Consistent marginals for a spin-½ chain with XXZ, ZXX, YIY and Z terms

Each site n ∈ ℤ has a spin ½, with Pauli matrices Xₙ, Yₙ, Zₙ, and

H = Σₙ [XₙXₙ₊₁Zₙ₊₂ + ZₙXₙ₊₁Xₙ₊₂ + 0.75 YₙYₙ₊₂ + 2 Zₙ].

Bound the ground-state energy per site, e, by requiring a cluster's density matrix to look translation invariant.

Gaps and percentages come from the printed, rounded numbers.

On sites 1…4, sharing each term equally among its copies gives

K = (1/2) (X₁X₂Z₃ + X₂X₃Z₄ + Z₁X₂X₃ + Z₂X₃X₄ + Z₁ + Z₂ + Z₃ + Z₄) + (3/8) (Y₁Y₃ + Y₂Y₄),

whose translates add up to H. The sectors of K begin at −2.53301 for even parity of the number of steps down from all spins up and −2.027 for odd. The lowest is a root of 64λ⁴ − 48λ³ − 548λ² + 219λ + 656. So e ≥ −2.5331 (bounds are verified and rounded outwards). Averaged over translations, the true state has the same reduced density matrix (marginal) on sites 1, 2, 3 and on 2, 3, 4, and minimizing ⟨K⟩ under that condition raises the bound to −2.4388. To see what matters, each row below requires one more operator to have the same mean on all its copies in the cluster. Each was picked for its gain and simplicity, from up to 13 tried at that step.

operator | copies' means in the previous optimal density matrix | e ≥ | part of the full gain so far
Zₙ | −0.95, −0.77, −0.77, −0.95 | −2.4388 | 100%

The multipliers of these conditions add terms that cancel between translates. Rounded, they give the certificate

K′ = 0.5 X₁X₂Z₃ + 0.5 X₂X₃Z₄ + 0.5 Z₁X₂X₃ + 0.5 Z₂X₃X₄ + 0.375 Y₁Y₃ + 0.375 Y₂Y₄ + Z₂ + Z₃.

The sectors of K′ begin at −2.43873 for even parity and −2.262 for odd. The lowest is a root of 16λ³ − 105λ − 24. So e ≥ −2.4388.

On sites 1…5, equal shares give −2.5025, and equal marginals on 1…4 and on 2…5 give −2.4191.

operator | copies' means in the previous optimal density matrix | e ≥ | part of the full gain so far
Zₙ | −0.96, −0.83, −0.75, −0.83, −0.96 | −2.4257 | 92%
YₙYₙ₊₁ | −0.31, −0.23, −0.23, −0.31 | −2.4200 | 99%

Rounded, the multipliers of these conditions give

K″ = 0.35 X₁X₂Z₃ + 0.3 X₂X₃Z₄ + 0.35 X₃X₄Z₅ + 0.35 Z₁X₂X₃ + 0.3 Z₂X₃X₄ + 0.35 Z₃X₄X₅ + 0.25 Y₁Y₃ + 0.25 Y₂Y₄ + 0.25 Y₃Y₅ + 0.45 Z₂ + 1.1 Z₃ + 0.45 Z₄ − 0.05 Y₁Y₂ + 0.05 Y₂Y₃ + 0.05 Y₃Y₄ − 0.05 Y₄Y₅.

The sectors of K″ begin at −2.381 for even parity and −2.4234 for odd. So e ≥ −2.4234. The last row's −2.4200 uses the multipliers before rounding, and the full −2.4191 uses all the conditions, in separate certificates.

Matrix-product states of bond dimension χ give e ≤ −2.382 (χ = 2), −2.4036 (χ = 4) and −2.4039 (χ = 8 to 32). The best product state found has −2.1773, so the correlation energy is about 0.2266. The table's three lower bounds impose no condition, equal means for the terms of H, and equal marginals. The gap from the third to −2.4039 is given relative to the correlation energy.

cluster | states | no condition | terms of H | marginals | gap | time
1, 2, 3 | 8 | −2.529 | −2.504 | −2.504 | 44% | 0.2 s
1…4 | 16 | −2.5331 | −2.4388 | −2.4388 | 15% | 0.01 s
1…5 | 32 | −2.5025 | −2.420 | −2.4191 | 6.7% | 0.02 s
1…6 | 64 | −2.480 | −2.4087 | −2.4068 | 1.3% | 0.05 s
1…7 | 128 | −2.467 | −2.4068 | −2.4054 | 0.66% | 0.4 s

Hence −2.4054 ≤ e ≤ −2.4039. The lower bound comes from the marginals on sites 1…7, by a separate certificate that is not printed. On sites 1…7, operators outside H close 48% of the gap left at −2.4068.

uncertified mean | optimum on 4 spins | on 7 | trial state
XₙXₙ₊₁Zₙ₊₂ | −0.299 | −0.296 | −0.296
ZₙXₙ₊₁Xₙ₊₂ | −0.299 | −0.296 | −0.296
YₙYₙ₊₂ | −0.147 | −0.081 | −0.075
Zₙ | −0.865 | −0.876 | −0.878

The optimum has entropy under 0.01 bits on sites 1…4 but 0.36 on 1, 2, 3, a drop that no translation-invariant state can have. On 1…7 the drop is 0.33 bits.

With coefficient g on O = Zₙ, equal marginals within sites 1…6 and freshly optimized trial states with χ ≤ 16 give:

g | e ≥ | e ≤ | product state | gap | ⟨O⟩ at the optimum | in the trial state
0.5 | −1.2031 | −1.1948 | −1.0758 | 7.0% | −0.685 | −0.700
1 | −1.5723 | −1.5675 | −1.4142 | 3.1% | −0.781 | −0.784
2 | −2.4068 | −2.4039 | −2.1773 | 1.3% | −0.877 | −0.878
3 | −3.3098 | −3.3075 | −3.0429 | 0.87% | −0.924 | −0.925
4 | −4.2479 | −4.2461 | −4.0000 | 0.73% | −0.950 | −0.950